Ising network of six spins with a staggered mode

With Pauli matrices X, Y, Z, and no cut-off on the quanta, whose energy is the unit,
H = h + a†a + gV(a + a†), g = 0.3,
h = 0.25(X₁ + X₂ + X₃ + X₄ + X₅ + X₆) + 0.25(Z₁Z₂ + Z₁Z₅ + Z₂Z₃ + Z₂Z₆ + Z₃Z₄ + Z₃Z₆ + Z₄Z₅ + Z₄Z₆),
V = Z₁ − Z₂ + Z₃ + Z₄ − Z₅ + Z₆.
Enclose the lowest energy E.

Bounds are rounded outwards (lower ones down, upper ones up). Gaps come from the printed numbers.

h has the lowest level −1.873. With |A|² = A†A, dropping |a + gV|² leaves h − 0.09V² ≥ −3.947, where
V² = 6 − 2(Z₁Z₂ − Z₁Z₃ − Z₁Z₄ + Z₁Z₅ − Z₁Z₆ + Z₂Z₃ + Z₂Z₄ − Z₂Z₅ + Z₂Z₆ − Z₃Z₄ + Z₃Z₅ − Z₃Z₆ + Z₄Z₅ − Z₄Z₆ + Z₅Z₆).
The bound ignores the commutators
C = [h, V] = −0.5i(Y₁ − Y₂ + Y₃ + Y₄ − Y₅ + Y₆),
D = [V, C] = −X₁ − X₂ − X₃ − X₄ − X₅ − X₆,
C†C = 1.5 − 0.5(Y₁Y₂ − Y₁Y₃ − Y₁Y₄ + Y₁Y₅ − Y₁Y₆ + Y₂Y₃ + Y₂Y₄ − Y₂Y₅ + Y₂Y₆ − Y₃Y₄ + Y₃Y₅ − Y₃Y₆ + Y₄Y₅ − Y₄Y₆ + Y₅Y₆).

Eigenstates have ⟨[H, Va]⟩ = ⟨(C − V)a − gV²⟩ = 0. Adding cg times this and its adjoint turns the square into |a + g(1 − c)V − gcC|², and leaves h − g²[(1 + c²)V² − c(1 − c)D + c²C†C]. Its lowest level, a lower bound on E for any c, is at least −3.946 at c = 0.01, −3.945 at 0.02, −3.945 at 0.03 and −3.948 at 0.05 (near the best of eleven values tried, 20 ms in all). For c = 0.02 the operator is
h − 0.090036V² + 0.001764D − 0.000036C†C = −0.54027 + 0.248236(X₁ + X₂ + X₃ + X₄ + X₅ + X₆) + 0.000018(Y₁Y₂ − Y₁Y₃ − Y₁Y₄ + Y₁Y₅ − Y₁Y₆ + Y₂Y₃ + Y₂Y₄ − Y₂Y₅ + Y₂Y₆ − Y₃Y₄ + Y₃Y₅ − Y₃Y₆ + Y₄Y₅ − Y₄Y₆ + Y₅Y₆) + 0.430072(Z₁Z₂ + Z₁Z₅ + Z₂Z₃ + Z₂Z₆ + Z₄Z₅) − 0.180072(Z₁Z₃ + Z₁Z₄ + Z₁Z₆ − Z₂Z₄ + Z₂Z₅ − Z₃Z₅ − Z₅Z₆) + 0.069928(Z₃Z₄ + Z₃Z₆ + Z₄Z₆).

The adiabatic bound works with the coordinate q = (a + a†)/2 instead. The zero-point energy of an oscillator of frequency κ gives a†a ≥ (1 − κ²)q² − (1 − κ)/2, and what is left can be minimized at each q. The lowest level of h + 0.6qV is concave in q, so it lies above its chords, and its slope is at most 3.6 in size. At q = 0, ±0.4, …, ±2.4 it is at least −1.874, −2.624, −3.769, −5.075, −6.448, −7.85, −9.265. With κ = 0.1 the worst piece is −0.84 − 3.505q + 0.99q² − 0.45, at q ≈ 1.770, so E ≥ −4.393. A finer and wider grid gives −4.390 at κ = 0.1, and a coherent state at q = 1.7 gives E ≤ −3.906.

Ritz gives −2.501 with 1 quantum, −3.005 with 2, −3.594 with 4, −3.903 with 8 and −3.9203769 with 16. From below, E ≥ x if every 64×64 pivot Fₙ = h + n − x − (n + 1)g²VFₙ₊₁⁻¹V is positive, where a completed square shows Fₙ ≥ n/2 for large n. With that and Ritz at 28 quanta, E is in [−3.9203774, −3.9203773] (0.1 s). Relative to the shift from h's level (≈ 2.05) the gaps are 1.3% (square), 1.2% (commutator) and 23% (adiabatic).

uncertified means | h | V² | D | C†C
lowest level at c = 0 | −0.93 | 33.46 | 1.65 | 1.39
at c = 0.02 | −0.93 | 33.50 | 1.63 | 1.39
Ritz state, with ⟨a†a⟩ ≈ 3.0 | −0.88 | 33.99 | 1.43 | 1.50

As g varies, with the lower bounds on the left:
g | square | commutator (c) | adiabatic (κ) | E | coherent state
0.075 | −1.923 | −1.921 (0.15) | −2.025 (0.75) | [−1.913, −1.912] | −1.873
0.15 | −2.126 | −2.121 (0.1) | −2.388 (0.4) | [−2.089, −2.088] | −2.017
0.225 | −2.723 | −2.719 (0.05) | −3.104 (0.15) | [−2.680, −2.679] | −2.644
0.3 | −3.947 | −3.945 (0.02) | −4.390 (0.1) | [−3.921, −3.920] | −3.906
0.45 | −7.879 | −7.879 (0.01) | −8.358 (0.05) | [−7.867, −7.866] | −7.863
0.6 | −13.511 | −13.511 (0.01) | −14.003 (0) | [−13.503, −13.502] | −13.493